Weighted clusters for the spin-1/2 XY model on a modulated diamond lattice, J = (1, −0.3), Δ = 0

Spins 1/2 sit on an infinite diamond lattice with a periodic pattern of couplings. Its 3D cell has eight sites (A1, A2, B1 to B4, C1, C2), and B4(0,0,−1) is B4 shifted by (0,0,−1) cells. Each cell's 16 bonds form two symmetry classes:
class 1, J₁ = 1: A1–B1, A1–B2, A1–B3, A1–B4(0,0,−1), A2–B1, A2–B2(−1,0,0), A2–B3(0,−1,1), A2–B4 (making a connected net)
class 2, J₂ = −0.3: B1–C1(0,−1,0), B1–C2, B2–C1, B2–C2(1,1,0), B3–C1(−1,0,−1), B3–C2(0,1,0), B4–C1, B4–C2(1,0,1) (making a connected net)
H = Σ J (SˣᵢSˣⱼ + SʸᵢSʸⱼ + Δ SᶻᵢSᶻⱼ) counts each bond once, with Δ = 0 and ħ = 1. Bound the ground-state energy per site, e.

Bounds are rounded outwards (lower ones down, upper ones up). Unless stated otherwise, gaps and percentages come from the printed numbers.

Let t₁, t₂ be the means of ⟨SˣSˣ + SʸSʸ⟩ over each class and z₁, z₂ those of ⟨SᶻSᶻ⟩ over each class. Then e = t₁ − 0.3 t₂. One bond splits by its total Sᶻ, with levels −0.5, 0.5, 0 in class 1; −0.15, 0.15, 0 in class 2. Term by term, e ≥ −0.5 − 0.15 = −0.6500.

Any state bounds e from above. These repeat a unit along the given cell vectors, perhaps with commuting or disjoint gates on top, so that interval arithmetic can evaluate them on the infinite lattice.
optimized unit | repeated by | e ≤
eight unentangled spins | (1,0,0) (0,1,0) (0,0,1) | −0.325 + 10⁻⁶
eight spins with 16 commuting gates exp(−iθSᶻSᶻ), one a bond, in local axes | (1,0,0) (0,1,0) (0,0,1) | −0.3544
one 16-site cluster | (1,0,0) (1,−1,1) (0,1,1) | −0.3459
one 16-site cluster joined by four 4-site gates | (1,0,1) (1,−1,0) (0,1,−1) | −0.3552

For Anderson's cluster bound, spread one cell's total couplings, 8 for t₁, −2.4 for t₂, 0 for z₁ and 0 for z₂, over the matching terms in a cluster, to make an operator W. Averaged over its symmetry copies, ⟨W⟩ = 8e in the ground state, so e ≥ λ/8 for its lowest eigenvalue λ. The weights can be tuned, and other terms added with weights that cancel over equivalent places, since neither changes that average. These are six of 50 clusters tried with tuned weights, each the best trade-off of bound and simplicity in its size range, except IV, picked as a weaker contrast:
I, a class-1 bond with three of its six neighbours: A1, B1, A2, B2, C1(0,−1,0)
II, a class-1 bond with five of its six neighbours: A1, B1, A2, B2, B3, C1(0,−1,0), C2
III, a class-1 bond with its six neighbours and one further site: A1, B1, A2, B2, B3, B4(0,0,−1), C1(0,−1,0), C2, A2(1,0,0)
IV, C1 with its four neighbours and four further sites: C1, B2, B4, B1(0,1,0), B3(1,0,1), A1, A1(0,1,0), A1(0,0,1), A1(1,0,1)
V, a class-1 bond with its six neighbours and four further sites: A1, B1, A2, B2, B3, B4(0,0,−1), C1(0,−1,0), C2, A2(0,0,−1), B3(0,−1,0), B2(0,−1,0), C2(1,0,0)
VI, a class-1 bond with its six neighbours and six further sites: A1, B1, A2, B2, B3, B4(0,0,−1), C1(0,−1,0), C2, A2(0,0,−1), B3(0,−1,0), A2(1,0,0), B3(1,−1,1), B2(0,−1,0), C2(1,0,0)

The table has certified lower bounds on e, with the number of free weights in brackets. The gap is from a row's best bound to the best trial state's energy, relative to that energy's magnitude, 0.3552.
cluster | sites | bonds by class | equal weights | tuned weights | added pair terms | added four-site terms | gap | seconds
I | 5 | 3+1 | −0.4312 | −0.4139 (4) | none free | none free | 17% | <0.1
II | 7 | 4+2 | −0.4002 | −0.3907 (8) | −0.3888 (14) | −0.3888 (36) | 9.5% | 0.2
III | 9 | 6+2 | −0.3997 | −0.3798 (12) | −0.3768 (36) | not run | 6.1% | 0.5
IV | 9 | 4+4 | −0.5209 | none free | none free | none free | 47% | <0.1
V | 12 | 7+6 | −0.3975 | −0.3766 (22) | −0.3717 (74) | not run | 4.6% | 24
VI | 14 | 9+7 | −0.3984 | −0.3746 (28) | not run | not run | 5.5% | 20
On V, tuned weights close 49% of the gap from −0.3975 and added pair terms 12%. The 7 sites of II beat the 9 of IV by 0.1321.

Number the sites of III from 1 to 9. Each row's terms share its weight evenly.
for | terms | equal weight | mean in a ground state of that W | tuned weight
t₁ | 1–2 | 4/3 | −0.221 | 4.4
t₁ | 1–4 | 4/3 | −0.215 | 1.3
t₁ | 1–5 | 4/3 | −0.324 | 0.7
t₁ | 1–6 | 4/3 | −0.324 | 0.7
t₁ | 2–3 | 4/3 | −0.322 | 0.5
t₁ | 4–9 | 4/3 | −0.435 | 0.4
t₂ | 2–7 | −1.2 | 0.310 | −1.2
t₂ | 2–8 | −1.2 | 0.310 | −1.2
z₁ | 1–2 | 0 | −0.029 | −2.3
z₁ | 1–4 | 0 | −0.036 | 0.1
z₁ | 1–5 | 0 | −0.084 | 0.7
z₁ | 1–6 | 0 | −0.084 | 0.7
z₁ | 2–3 | 0 | −0.076 | 1
z₁ | 4–9 | 0 | −0.187 | −0.2
z₂ | 2–7 | 0 | −0.066 | 0
z₂ | 2–8 | 0 | −0.066 | 0
Equal weights let t₁ be −0.435 on 4–9 but −0.215 on the equivalent 1–4. Tuning gives these two terms the weights 0.40 and 1.3, and both means become −0.292 in a mixture of the tuned W's lowest states. For total Sᶻ = 1/2, 3/2, 5/2, 7/2, 9/2, W's lowest levels are −3.0386, −2.9504, −2.7289, −2.0472, 0.0000. With these rounded weights, interval Cholesky factorization proves W ≥ −3.0387, so e ≥ −0.3799. The table's −0.3798 comes from a separate certificate, with the weights tuned to seven decimals.

That optimum still tells apart operators that the lattice makes equivalent. Added terms equalize the sets (a), (b) and (c) in turn, each the best of up to four tried, using four of the 24 further free weights.
set | added terms | mean just before its turn | weight
(a) | SˣSˣ + SʸSʸ on 1–3 | 0.245 | 0.44
(a) | SˣSˣ + SʸSʸ on 1–9 | 0.220 | −0.44
(b) | SˣSˣ + SʸSʸ on 1–8 | −0.252 | 0.61
(b) | SˣSˣ + SʸSʸ on 3–7 | −0.277 | −0.59
(b) | SˣSˣ + SʸSʸ on 7–9 | −0.252 | −0.02
(c) | SˣSˣ + SʸSʸ on 2–9 | −0.232 | 0.14
(c) | SˣSˣ + SʸSʸ on 3–4 | −0.275 | −0.14
The 16 earlier weights are now 3.83, 0.83, 0.76, 0.76, 2.08, −0.26, −2.56, 0.16, −1.45, 0.54, 0.68, 0.68, −0.8, 0.35, −1.53, 1.53. With this rounding, W ≥ −3.0225, so e ≥ −0.3779, a gain of 0.002. With unrounded weights, the three steps bring 45%, 36% and 19% of the gain. The table's −0.3768 comes from a separate certificate, with all 36 free weights tuned to seven decimals.

The best lower bound is the table's entry for V with added pair terms, whose certificate isn't printed. So −0.3717 ≤ e ≤ −0.3552, which is 0.0302 to 0.0467 below the unentangled state's −0.325. Quantum Monte Carlo on 1152 sites at temperature 1/40 gives an uncertified −0.3577 ± 0.0001, 85% of the way from the lower bound to the upper.
uncertified mean | optimum of cluster V | best trial state | difference × coefficient in e
t₁ | −0.2880 | −0.2795 | 0.0085
t₂ | 0.2786 | 0.2524 | 0.0079
z₁ | −0.0525 | −0.0495 | 0.0000
z₂ | −0.0391 | −0.0176 | 0.0000
The last column adds up to 0.0164, which differs from cluster V's gap of 0.0165 owing to rounding.

Retuning cluster V, without added terms, at other values of Δ gives these bounds, beside its uncertified means:
Δ | e ≥ | t₁ | t₂ | z₁ | z₂
−0.6 | −0.3586 | −0.28 | 0.30 | −0.03 | −0.07
−0.4 | −0.3627 | −0.28 | 0.30 | −0.04 | −0.06
−0.2 | −0.3688 | −0.29 | 0.29 | −0.05 | −0.05
0.2 | −0.3860 | −0.29 | 0.27 | −0.06 | −0.04
0.4 | −0.3968 | −0.29 | 0.26 | −0.07 | −0.03
0.8 | −0.4232 | −0.29 | 0.24 | −0.08 | −0.01
Used as a trial state at another Δ, the original ground state has energy e + (z₁ − 0.3 z₂)(Δ), which can't be below that row's bound. Since e ≤ −0.3552, Δ = 0.8 gives z₁ − 0.3 z₂ ≥ (−0.4232 + 0.3552)/0.8 ≥ −0.085 and Δ = −0.6 gives z₁ − 0.3 z₂ ≤ (−0.3586 + 0.3552)/(−0.6) ≤ 0.006.